Solvable potentials from below for a quartic-plus-sextic potential in three dimensions

(a) A particle in three dimensions has H = −∇² + V with V = 2r⁶ + r⁴ (ħ²/2m = 1). E₀ < E₁ < … are its levels among radial states. Bound the first levels from below, each by its own solvable potential, and enclose the spacing E₁ − E₀.
(b) As in (a), with V = 2r⁶ + 2r⁴.
(c) As in (a), with V = 2r⁶ + 9r⁴.

Bounds are rounded outwards (lower ones down, upper ones up). Percentages and bounds on E₁ − E₀ come from the rounded numbers as printed.

(a) Here ∇²ψ = ψ″ + 2ψ′/r, with weight r².

By the min–max principle, V ≥ V₀ + C everywhere puts each level at least C above the matching level of V₀. The best V₀ can differ for each n.

Level n = 0. The harmonic potential V₀ = 4r² has levels eₙ = 2(4n + 3). Since
  V − V₀ + 44/27 = 2r⁶ + r⁴ − 4r² + 44/27 = (r² − 2/3)²(2r² + 11/3) ≥ 0
min–max gives E₀ ≥ 6 − 44/27 = 118/27.

Level n = 1. The harmonic potential V₀ = 9r² has levels eₙ = 3(4n + 3). Since
  V − V₀ + 49/8 = 2r⁶ + r⁴ − 9r² + 49/8 = (r² − 1)²(2r² + 3) + 2(r² − 5/4)² ≥ 0
min–max gives E₁ ≥ 21 − 49/8 = 119/8.

Level n = 2. The harmonic potential V₀ = 16r² has levels eₙ = 4(4n + 3). Since
  V − V₀ + 123/8 = 2r⁶ + r⁴ − 16r² + 123/8 = (r² − 3/2)²(2r² + 41/6) + r⁴/6 ≥ 0
min–max gives E₂ ≥ 44 − 123/8 = 229/8.

Upper bounds. The eigenvalues of H on any two-dimensional subspace, its Ritz values, lie above E₀ and E₁ in turn. Take φ = e^(−7r²/4) and the orthogonal χ = (r² − 3/7)φ. Matrix elements are taken as (g, Hh) = ∫(g′h′ + Vgh). Averaging over the normalized φ², ⟨rⁿ⁺²⟩/⟨rⁿ⟩ = (n + 3)/7, so ⟨r²⟩ = 3/7, ⟨r⁴⟩ = 15/49, ⟨r⁶⟩ = 15/49, ⟨r⁸⟩ = 135/343 and ⟨r¹⁰⟩ = 1485/2401. Then
  (φ, Hφ) = ⟨2r⁶ + r⁴ + 49r²/4⟩ = 30/49 + 15/49 + 21/4 = 1209/196
  (φ, Hχ) = ⟨2r⁸ + r⁶/7 + 331r⁴/28 − 49r²/4⟩ = 270/343 + 15/343 + 4965/1372 − 21/4 = −549/686
  (χ, Hχ) = ⟨2r¹⁰ − 5r⁸/7 + 2305r⁶/196 − 2383r⁴/98 + 49r²/4⟩ = 2970/2401 − 675/2401 + 34575/9604 − 35745/4802 + 21/4 = 11343/4802
  ‖χ‖² = ⟨r⁴ − 6r²/7 + 9/49⟩ = 15/49 − 18/49 + 9/49 = 6/49
The Ritz values solve (E − 1209/196)(E − 3781/196) = 100467/19208, so E₀ ≤ 2495/196 − √((643/98)² + 100467/19208) < 5.8 and E₁ ≤ 2495/196 + √((643/98)² + 100467/19208) < 19.7.

So 4.3 ≤ E₀ ≤ 5.8 and 14.8 ≤ E₁ ≤ 19.7, which gives 9.0 ≤ E₁ − E₀ ≤ 15.4. Numerically (not certified) the levels are 5.67, 19.01 and 36.83, so the lower bounds 4.3, 14.8 and 28.6 miss by 10%, 32% and 62% of the first spacing.

(b) Level n = 0. The harmonic potential V₀ = 4r² has levels eₙ = 2(4n + 3). Since
  V − V₀ + 4/3 = 2r⁶ + 2r⁴ − 4r² + 4/3 = (r² − 2/3)²(2r² + 5/3) + 3(r² − 4/9)² ≥ 0
min–max gives E₀ ≥ 6 − 4/3 = 14/3.

Level n = 1. The harmonic potential V₀ = 9r² has levels eₙ = 3(4n + 3). Since
  V − V₀ + 41/8 = 2r⁶ + 2r⁴ − 9r² + 41/8 = (r² − 1)²(2r² + 4) + 2(r² − 3/4)² ≥ 0
min–max gives E₁ ≥ 21 − 41/8 = 127/8.

Level n = 2. The harmonic potential V₀ = 16r² has levels eₙ = 4(4n + 3). Since
  V − V₀ + 79/6 = 2r⁶ + 2r⁴ − 16r² + 79/6 = (r² − 4/3)²(2r² + 22/3) + 7/54 ≥ 0
min–max gives E₂ ≥ 44 − 79/6 = 185/6.

Upper bounds. Take φ = e^(−2r²) and the orthogonal χ = (r² − 3/8)φ. Averaging over the normalized φ², ⟨rⁿ⁺²⟩/⟨rⁿ⟩ = (n + 3)/8, so ⟨r²⟩ = 3/8, ⟨r⁴⟩ = 15/64, ⟨r⁶⟩ = 105/512, ⟨r⁸⟩ = 945/4096 and ⟨r¹⁰⟩ = 10395/32768. Then
  (φ, Hφ) = ⟨2r⁶ + 2r⁴ + 16r²⟩ = 105/256 + 15/32 + 6 = 1761/256
  (φ, Hχ) = ⟨2r⁸ + 5r⁶/4 + 61r⁴/4 − 14r²⟩ = 945/2048 + 525/2048 + 915/256 − 21/4 = −981/1024
  (χ, Hχ) = ⟨2r¹⁰ + r⁸/2 + 473r⁶/32 − 887r⁴/32 + 49r²/4⟩ = 10395/16384 + 945/8192 + 49665/16384 − 13305/2048 + 147/32 = 15387/8192
  ‖χ‖² = ⟨r⁴ − 3r²/4 + 9/64⟩ = 15/64 − 9/32 + 9/64 = 3/32
The Ritz values solve (E − 1761/256)(E − 5129/256) = 320787/32768, so E₀ ≤ 3445/256 − √((421/64)² + 320787/32768) < 6.2 and E₁ ≤ 3445/256 + √((421/64)² + 320787/32768) < 20.8.

So 4.6 ≤ E₀ ≤ 6.2 and 15.8 ≤ E₁ ≤ 20.8, which gives 9.6 ≤ E₁ − E₀ ≤ 16.2. Numerically (not certified) the levels are 6.12, 20.16 and 38.68, so the lower bounds 4.6, 15.8 and 30.8 miss by 11%, 31% and 56% of the first spacing.

(c) Level n = 0. The harmonic potential V₀ = 9r² has levels eₙ = 3(4n + 3). Since
  V − V₀ + 9/4 = 2r⁶ + 9r⁴ − 9r² + 9/4 = 9(r² − 1/2)² + 2r⁶ ≥ 0
min–max gives E₀ ≥ 9 − 9/4 = 27/4.

Level n = 1. The harmonic potential V₀ = 16r² has levels eₙ = 4(4n + 3). Since
  V − V₀ + 37/6 = 2r⁶ + 9r⁴ − 16r² + 37/6 = (r² − 3/4)²(2r² + 75/8) + (21/8)(r² − 7/12)² ≥ 0
min–max gives E₁ ≥ 28 − 37/6 = 131/6.

Level n = 2. The harmonic potential V₀ = 25r² has levels eₙ = 5(4n + 3). Since
  V − V₀ + 113/8 = 2r⁶ + 9r⁴ − 25r² + 113/8 = (r² − 1)²(2r² + 11) + 2(r² − 5/4)² ≥ 0
min–max gives E₂ ≥ 55 − 113/8 = 327/8.

Upper bounds. Take φ = e^(−5r²/2) and the orthogonal χ = (r² − 3/10)φ. Averaging over the normalized φ², ⟨rⁿ⁺²⟩/⟨rⁿ⟩ = (n + 3)/10, so ⟨r²⟩ = 3/10, ⟨r⁴⟩ = 3/20, ⟨r⁶⟩ = 21/200, ⟨r⁸⟩ = 189/2000 and ⟨r¹⁰⟩ = 2079/20000. Then
  (φ, Hφ) = ⟨2r⁶ + 9r⁴ + 25r²⟩ = 21/100 + 27/20 + 15/2 = 453/50
  (φ, Hχ) = ⟨2r⁸ + 42r⁶/5 + 223r⁴/10 − 35r²/2⟩ = 189/1000 + 441/500 + 669/200 − 21/4 = −417/500
  (χ, Hχ) = ⟨2r¹⁰ + 39r⁸/5 + 989r⁶/50 − 3419r⁴/100 + 49r²/4⟩ = 2079/10000 + 7371/10000 + 20769/10000 − 10257/2000 + 147/40 = 3921/2500
  ‖χ‖² = ⟨r⁴ − 3r²/5 + 9/100⟩ = 3/20 − 9/50 + 9/100 = 3/50
The Ritz values solve (E − 453/50)(E − 1307/50) = 57963/5000, so E₀ ≤ 88/5 − √((427/50)² + 57963/5000) < 8.5 and E₁ ≤ 88/5 + √((427/50)² + 57963/5000) < 26.8.

So 6.7 ≤ E₀ ≤ 8.5 and 21.8 ≤ E₁ ≤ 26.8, which gives 13.3 ≤ E₁ − E₀ ≤ 20.1. Numerically (not certified) the levels are 8.36, 26.29 and 48.98, so the lower bounds 6.7, 21.8 and 40.8 miss by 9.3%, 25% and 46% of the first spacing.